Onsager's lower bound for Mo¹⁰⁺

Mo¹⁰⁺ (germanium-like molybdenum) has 32 electrons and a fixed nucleus, with H = Σᵢ(−½∇ᵢ² − 42/rᵢ) + W (continuum, nonrelativistic, atomic units), where W sums 1/rᵢⱼ over 496 pairs. Bound its lowest energy E by replacing W with a one-electron potential.

Bounds are rounded outwards (lower ones down, upper ones up). Gaps and percentages come from the printed numbers.

The Hartree–Fock determinant [Ar] 3d¹⁰ 4s² 4p² ³P gives E ≤ −3945. Its repulsion, 1285, is a spherical Hartree energy of 1399 less X = 114 for exchange and self-interaction. Dropping W leaves hydrogenic shells with 2, 8, 18 and 4 electrons, so E ≥ −42²(2/2 + 8/8 + 18/18 + 4/32) ≥ −5513.

Smear each electron into a unit cloud ∝ exp(−|x − xᵢ|²/s²). By Newton's theorem two clouds repel by at most 1/rᵢⱼ, and the 32 clouds minus any screening charge σ have positive Coulomb energy, a square that we drop. If σ is a sum of Gaussians with charges q and radii a,

W ≥ Σᵢu(rᵢ) − D,  u(r) = Σq erf(r/√(a² + s²))/r − 1/(√(2π)s),  D = ΣΣqq′/√(π(a² + a′²)).

The electrons are now independent, so E is at least the sum of the 32 lowest levels of −½∇² − 42/r + u, less D. One Gaussian, with q = 28, a = 0.26 and s = 0.089, makes u = 28 erf(r/√0.075521)/r − 1/(0.089√(2π)) and D = 28²/(0.26√(2π)) ≤ 1202.97. Sturm counts bound the levels from below, per electron: 1s² −772.37, 2s² −120.93, 2p⁶ −118.03, 3s² −29.01, 3p⁶ −26.20, 3d¹⁰ −19.71, 4s² −15.09, 4p² −14.15, so E ≥ −2965.58 − 1202.97 ≥ −4169.

Mean radii run from 0.036 to 1.1, so let each electron take, at each r, the allowed s that makes u largest. Each row refits the parameters (the first four rows start from the later ones), and its gap is measured from −3945.

Gaussians in σ | total charge | allowed widths | E ≥ | gap | gap/X | seconds
1 | 28 | 0.089 | −4169 | 224 | 1.96 | 0.8
4 | 32 | 0.076 | −4129 | 184 | 1.61 | 0.6
4 | 31.9 | 0.047, 0.13 | −4078 | 133 | 1.17 | 0.7
4 | 31.8 | 0.038, 0.079, 0.17 | −4067 | 122 | 1.07 | 0.8
1 | 26.7 | all | −4124 | 179 | 1.57 | 0.5
2 | 30.4 | all | −4057 | 112 | 0.982 | 0.6
3 | 31.2 | all | −4053 | 108 | 0.947 | 2
4 | 31.9 | all | −4052 | 107 | 0.939 | 2

Of the first row's gap, more Gaussians alone remove 18%, free widths alone 20%, and both 52%.

With the single width 0.076, (q, a) = (1.2, 0.076), (6.8, 0.12), (17.6, 0.33), (6.4, 0.8) gives D ≤ 1294.33 and, per electron, the lower bounds 1s² −755.30, 2s² −114.58, 2p⁶ −109.39, 3s² −27.55, 3p⁶ −24.74, 3d¹⁰ −18.57, 4s² −12.70, 4p² −11.80, so E ≥ −2834.34 − 1294.33 ≥ −4129.

The last row's (q, a) = (1.8, 0.036), (6.3, 0.11), (16.5, 0.32), (7.3, 0.77) gives D ≤ 1357.09 (the unrounded sum of self-energies near 35.9, 144, 339, 27.6 and cross terms near 111, 104, 19.2, 347, 66.7, 163). At a few radii, with one term for each Gaussian and the smeared electron's self-energy last, adding the terms as rounded:

r | best s | u(r) | screened charge 42 − ru
0.02 | 0.025 | 43 + 62 + 58 + 11 − 16 = 158 | 38.8
0.05 | 0.034 | 30.5 + 58.1 + 57.4 + 10.7 − 11.7 = 145.0 | 34.8
0.1 | 0.050 | 17.6 + 47.8 + 55.7 + 10.6 − 8.0 = 123.7 | 29.6
0.2 | 0.082 | 9.0 + 30.3 + 50.2 + 10.4 − 4.9 = 95.0 | 23.0
0.5 | 0.18 | 3.60 + 12.59 + 31.21 + 9.18 − 2.22 = 54.36 | 14.8
1 | 0.39 | 1.80 + 6.30 + 16.42 + 6.56 − 1.02 = 30.06 | 11.9
2 | 0.88 | 0.90 + 3.15 + 8.23 + 3.59 − 0.45 = 15.42 | 11.2

Its lowest levels, beside those of the bare nucleus:

subshell | electrons | −42²/2n² | level ≥ | running sum
1s | 2 | −882 | −730.87 | −1461.74
2s | 2 | −221 | −110.25 | −1682.24
2p | 6 | −221 | −103.12 | −2300.96
3s | 2 | −98.0 | −25.57 | −2352.10
3p | 6 | −98.0 | −22.67 | −2488.12
3d | 10 | −98.0 | −17.17 | −2659.82
4s | 2 | −55.1 | −9.05 | −2677.92
4p | 2 | −55.1 | −8.06 | −2694.04

So E ≥ −2694.04 − 1357.09 ≥ −4052, and the gap of 107 is 2.7% of the upper bound's size and 8.3% of the repulsion. Deleting each Gaussian in turn, without refitting, costs 38, 190, 402 and 30.

Evaluating each step in the determinant splits the gap (uncertified):

source | first row | last row
smearing | 110.5 | 46.6
square: clouds about their spherical mean | 72.2 | 57.8
square: that mean minus σ | 31.2 | 0.3
the rest: orbital relaxation, mesh and rounding | 10.1 | 2.3

The hole energy, u minus the potential of σ, stands in for exchange. Per electron:

orbital | ⟨r⟩ | s there | exchange | hole energy | ratio
1s | 0.036 | 0.029 | −14.4 | −21.7 | 1.5
2s | 0.16 | 0.069 | −5.48 | −9.63 | 1.8
2p | 0.14 | 0.063 | −5.36 | −10.7 | 2.0
3s | 0.44 | 0.16 | −2.49 | −4.43 | 1.8
3p | 0.43 | 0.15 | −2.32 | −4.54 | 2.0
3d | 0.41 | 0.15 | −2.05 | −4.57 | 2.2
4s | 1.0 | 0.39 | −0.715 | −1.73 | 2.4
4p | 1.1 | 0.44 | −0.714 | −1.67 | 2.3

Summed over the determinant's electrons, hole energies overshoot exchange by 15, 40, 42 and 3.9 in shells n = 1, 2, 3 and 4. The gap is 14 times the 4p orbital's binding energy, 7.59, far too coarse for ionization energies.